The dipole moment μ_z of cyanoacetylene from energy bounds alone

Cyanoacetylene, HCCCN, is linear, in the order H–C–C′–C″–N along z. It has C–H = 1.08 Å, C–C′ = 1.21 Å, C′–C″ = 1.38 Å and C″–N = 1.16 Å. Ĥ is the Coulomb Hamiltonian of 8 electrons (18 more are frozen) in 9 orbitals: 1π⁴ 2π⁴ of Hartree–Fock (RHF) in cc-pVDZ, and the lowest 5 of the 8 virtual combinations closest to the STO-3G space. Its rounded integrals define a finite-basis problem, not the continuum one. Energies are in mEh, with totals counted from E(RHF) = −168.560 Eh. The Fock levels are 1π −543 (39% on C″), 2π −424 (37% on C), 3π 184 (35% on C), 10σ 431 and 4π 436 (33% on C″). Percentages are uncertified weights of orbitals on atoms and, below, of vectors in excitations i → a of the RHF determinant (only the largest are listed).

ψ is the lowest of 1500 ¹A₁ states (in C₂v), and A is the dipole moment μ_z, Σqz over all charges q, about the centre of nuclear charge (in D). Operators are projected on these states. Enclose ⟨A⟩ in ψ from the concavity of the lowest energy of Ĥ + λA, using a sharp floor under the second level and these trial states, found anew at each λ in fixed orbitals: configuration interaction truncated by excitation rank. Bounds are rounded outwards. Widths are taken from the printed bounds; other table entries, intermediate steps and diagnostics use unrounded values.

As exceptions, the worked example's bounds on ⟨A⟩, its δ, each λ* and ratios quoted in the text come from the printed numbers. The Ritz bound U is rounded up, and Temple's L down.

Shell by shell, RHF gives −0.719 (frozen electrons) − 4×2.393 (1π) + 4×1.559 (2π) ≈ −4.06. A's spectrum lies between A₋ = −52 and A₊ = 54. With ψ as a trial state, the lowest ¹A₁ level of Ĥ + λ(A + 4.1) obeys E₀(λ) ≤ E₀(0) + λ(⟨A⟩ + 4.1). So ⟨A⟩ is enclosed by a Ritz bound U ≥ E₀(0) and Temple's L = E − σ²/(β − E) ≤ E₀(±λ), where E and σ are a trial state's mean energy and spread. β is the second level (at λ = 0, 87% 2π → 3π) rounded down, and is proved by an untimed Cholesky factorization after lifting the lowest state. λ is in mEh per D.

CISDT (335 functions) has U = −137.0. At λ = 20, L = −171.06 − 134.72²/(100 + 171.06) ≈ −238.1, so ⟨A⟩ ≥ −4.1 + (−238.1 + 137.0)/20 ≈ −10. At λ = −20, L = −179.84 − 146.90²/(110 + 179.84) ≈ −254.3, so ⟨A⟩ ≤ −4.1 + (−137.0 + 254.3)/20 ≈ 2.
λ | E | σ | β | L | ⟨A⟩
−100 | −1324.4 | 162 | −1188 | −1516.5 | ≤ 10
−50 | −400.9 | 119 | −219 | −478.9 | ≤ 3
−20 | −179.8 | 147 | 110 | −254.3 | ≤ 2
−10 | −149.0 | 156 | 157 | −228.8 | ≤ 6
−5 | −140.7 | 158 | 168 | −221.6 | ≤ 13
0 | −137.1 | 157 | 170 | −217.9 | –
5 | −138.2 | 155 | 164 | −217.4 | ≥ −21
10 | −144.2 | 150 | 151 | −220.1 | ≥ −13
20 | −171.1 | 135 | 100 | −238.1 | ≥ −10
50 | −390.2 | 114 | −216 | −464.6 | ≥ −11
100 | −1313.1 | 163 | −1129 | −1456.7 | ≥ −18

Summed over excited states, the uncertified curvature −E₀″(0) is χ = 2×2.35²/506 (56% 2π² → 3π²) + 2×6.09²/537 (69% 2π → 3π) + 2×1.97²/796 (62% 1π → 4π) + … ≈ 0.174. If the uncertainty δ = U − L(0) = 80.9 and χ stayed constant, ±λ would give a width of 2δ/λ + χλ, which is least, 11, at λ* = √(161.8/0.174) ≈ 30. Of the actual 12, rounding aside, about 56% comes from the errors of L, 33% from curvature and the rest from the error of U. Upper bounds E cannot replace L: doing so at λ = ±0.5 would claim [−3.903, −3.808], and miss the true −3.788.

For each trial space, trying round λ in a range set by λ*, the excitation gap and A's spread, and with the width in units of 0.268, the distance from RHF's −4.056 to the uncertified true −3.788:
trial | dimension | ms each | δ | λ* | best λ tried | lower | upper | width
RHF | 1 | <0.1 | 1100 | 110 | ±20 | A₋ | A₊ | 400
CISD | 87 | 0.6 | 86 | 31 | ±20 | −13 | 5 | 67
CISDT | 335 | 6 | 81 | 30 | ±20 | −10 | 2 | 45
CISDTQ | 807 | 59 | 5.1 | 7.7 | ±10 | −5.3 | −2.3 | 11
CISDTQ5 | 1223 | 230 | 4.3 | 7.0 | 5, −10 | −5.1 | −2.4 | 10
CISDTQ56 | 1445 | 480 | 0.096 | 1.1 | ±1 | −3.98 | −3.60 | 1.4

From CISDT to CISDTQ56, δ shrinks 840-fold and the width 32-fold. The RHF value, −4.056, is first excluded by CISDTQ56, and that proves that correlation in this space raises ⟨A⟩ by 0.07 to 0.46 D. ⟨A⟩ is negative, as CISDTQ is the first to prove, so that the N end is the negative one. Of the uncertified shift, 0.268, changes of occupation (chiefly 1π −0.104, 2π −0.145, 3π +0.160 and 4π +0.087) supply 0.058. The other 0.210 is off-diagonal, A_pq times the density matrix, with its largest terms from 2π–3π (4×4.42×0.00846 ≈ 0.15), 1π–2π (4×5.68×0.00577 ≈ 0.13) and 3π–4π (4×5.94×(−0.00294) ≈ −0.070).

Varying C′–C″, with new orbitals, CISDTQ56 gives:
C′–C″ | RHF value | β − U | δ | λ | lower | upper
1.20 Å | −4.17 | 280 | 0.086 | ±1 | −4.06 | −3.68
1.38 Å | −4.06 | 319 | 0.096 | ±1 | −3.98 | −3.60
1.60 Å | −3.97 | 354 | 0.099 | ±1 | −3.92 | −3.57
1.90 Å | −4.03 | 375 | 0.098 | ±1 | −4.00 | −3.67
2.20 Å | −4.25 | 283 | 0.13 | ±2 | −4.26 | −3.89